Free energy of a spin-1 Heisenberg cluster of seven sites

Quantum spins a, b, c, d, e, f, g of size 1 have H = ΣJ S·S′ = a·b + a·d + a·e + a·f + b·c + b·f + c·d + d·e + d·f + e·g. With ħ and Boltzmann's constant 1, bound F = −T ln Z at T = 1.

Bounds are rounded outwards (lower ones down, upper ones up), and the gaps between them come from the printed numbers.

There are 3⁷ = 2187 states. With X = S(S + 1) = 2, the means mₙ of Hⁿ over them are m₁ = 0, m₂ = ΣJ²XX′/3 = (10×2²)/3 = 40/3 and, with three triangles, abf, ade and adf, m₃ = (2/3)ΣΠ(JX) − ΣJ³XX′/6 = (2/3)(3×8) − 40/6 = 28/3. Exact integer traces give the next ones as 4576/9, 2900/3, 788584/27, 7392532/81.

Adding angular momenta, b·(a + f) ≥ −3, (a·d + a·f + d·f) ≥ −3, e·(a + d + g) ≥ −4 and c·(b + d) ≥ −3, so H ≥ −13. Parallel spins give the ceiling 10.

Z/2187 is the mean over the spectrum of φ(x) = exp(−x), whose derivatives alternate in sign. A Gauss, Radau or Lobatto rule replaces the spectrum by a few weighted nodes with the same first K moments. It fixes none, one or both of those two ends as nodes, and the others are the roots of an orthogonal polynomial. By Hermite's remainder it overestimates Z if it has a node at −13, and otherwise underestimates it.
K = 2: Radau gives (40/547) φ(−13) + (507/547) φ(40/39) ≈ 32352 + 0.3, so F ≥ −18.075.
   Radau gives (15/17) φ(−4/3) + (2/17) φ(10) ≈ 3.347 + 5×10⁻⁶, so F ≤ −8.898.
K = 3: Lobatto gives 0.031474 φ(−13) + 0.8900 φ(−74/175) + 0.07855 φ(10) ≈ 13925 + 1 + 4×10⁻⁶, so F ≥ −17.232.
   Gauss, from the roots of 30x² − 21x − 400, gives 0.54771 φ(−3.3182) + 0.4523 φ(4.018) ≈ 15.123 + 0.008, so F ≤ −10.407.
K = 4: Radau, from the roots of 14829x² − 38823x − 168548, gives 0.010264 φ(−13) + 0.6555 φ(−2.308) + 0.3342 φ(4.926) ≈ 4541 + 7 + 0.002, so F ≥ −16.113.
   Radau, from the roots of 3585x² + 8430x − 33214, gives 0.3630 φ(−4.439) + 0.6014 φ(2.087) + 0.03561 φ(10) ≈ 30.74 + 0.07 + 2×10⁻⁶, so F ≤ −11.118.
K = 5: Lobatto, from the roots of 1389183x² + 912579x − 13865804, gives 0.004458 φ(−13) + 0.4684 φ(−3.505) + 0.4994 φ(2.848) + 0.02776 φ(10) ≈ 1972 + 16 + 0.03 + 1×10⁻⁶, so F ≥ −15.286.
   Gauss, from the roots of 21879x³ − 32826x² − 811341x + 233476, gives 0.21303 φ(−5.5404) + 0.6392 φ(0.2851) + 0.14773 φ(6.756) ≈ 54.28 + 0.48 + 0.0002, so F ≤ −11.693.
K = 6: Radau, from the roots of x³ − 3.8375x² − 30.964x + 37.235, gives 0.001911 φ(−13) + 0.3048 φ(−4.617) + 0.5860 φ(1.096) + 0.1073 φ(7.358) ≈ 845.5 + 30.8 + 0.2 + 7×10⁻⁵, so F ≥ −14.467.
   Radau, from the roots of x³ + 3.0165x² − 26.462x − 31.176, gives 0.1274 φ(−6.393) + 0.57295 φ(−1.091) + 0.28137 φ(4.468) + 0.018270 φ(10) ≈ 76.14 + 1.71 + 0.003 + 8×10⁻⁷, so F ≤ −12.045.

Twenty traces took 4 s. Gaps are relative to −T ln 2187 − F, which is 4.82 at the last row's midpoint, and some odd K are skipped.
K | F ≥ | F ≤ | gap
6 | −14.467 | −12.045 | 50%
7 | −13.750 | −12.256 | 31%
8 | −13.218 | −12.387 | 17%
9 | −12.832 | −12.450 | 7.9%
10 | −12.649 | −12.485 | 3.4%
12 | −12.526 | −12.504 | 0.46%
14 | −12.5094 | −12.5073 | 0.044%
16 | −12.50782 | −12.50766 | 0.0033%
18 | −12.5077017 | −12.5076920 | 0.00020%
19 | −12.5076951 | −12.5076931 | 4.1×10⁻⁵%
For the lower bound at K = 6, the bond-by-bond floor −20 gives −18.786, and the floor −9.82 from a certified diagonalization gives −13.101.

The susceptibility has χT = tr M²e^(−H/T)/Z, with M = ΣSᶻ. The same rules bound that trace, on the spectrum weighted by M², and it is divided by the opposite bound on Z. The mean of M² over all states is ΣX/3 = 14/3, that of M²H is (2/9)ΣJXX′ = 80/9, and higher powers of H give 2264/27, 1288/3, 37064/9, 7124840/243. With K = 12:
T | F ≥ | F ≤ | χT ≥ | χT ≤
4 | −32.321 | −32.320 | 3.015 | 3.016
2 | −18.266 | −18.265 | 2.109 | 2.110
1 | −12.53 | −12.50 | 1.21 | 1.29
1/2 | −11.52 | −10.52 | 0.08 | 10.28
1/4 | −12.24 | −9.71 | 7×10⁻⁶ | no useful bound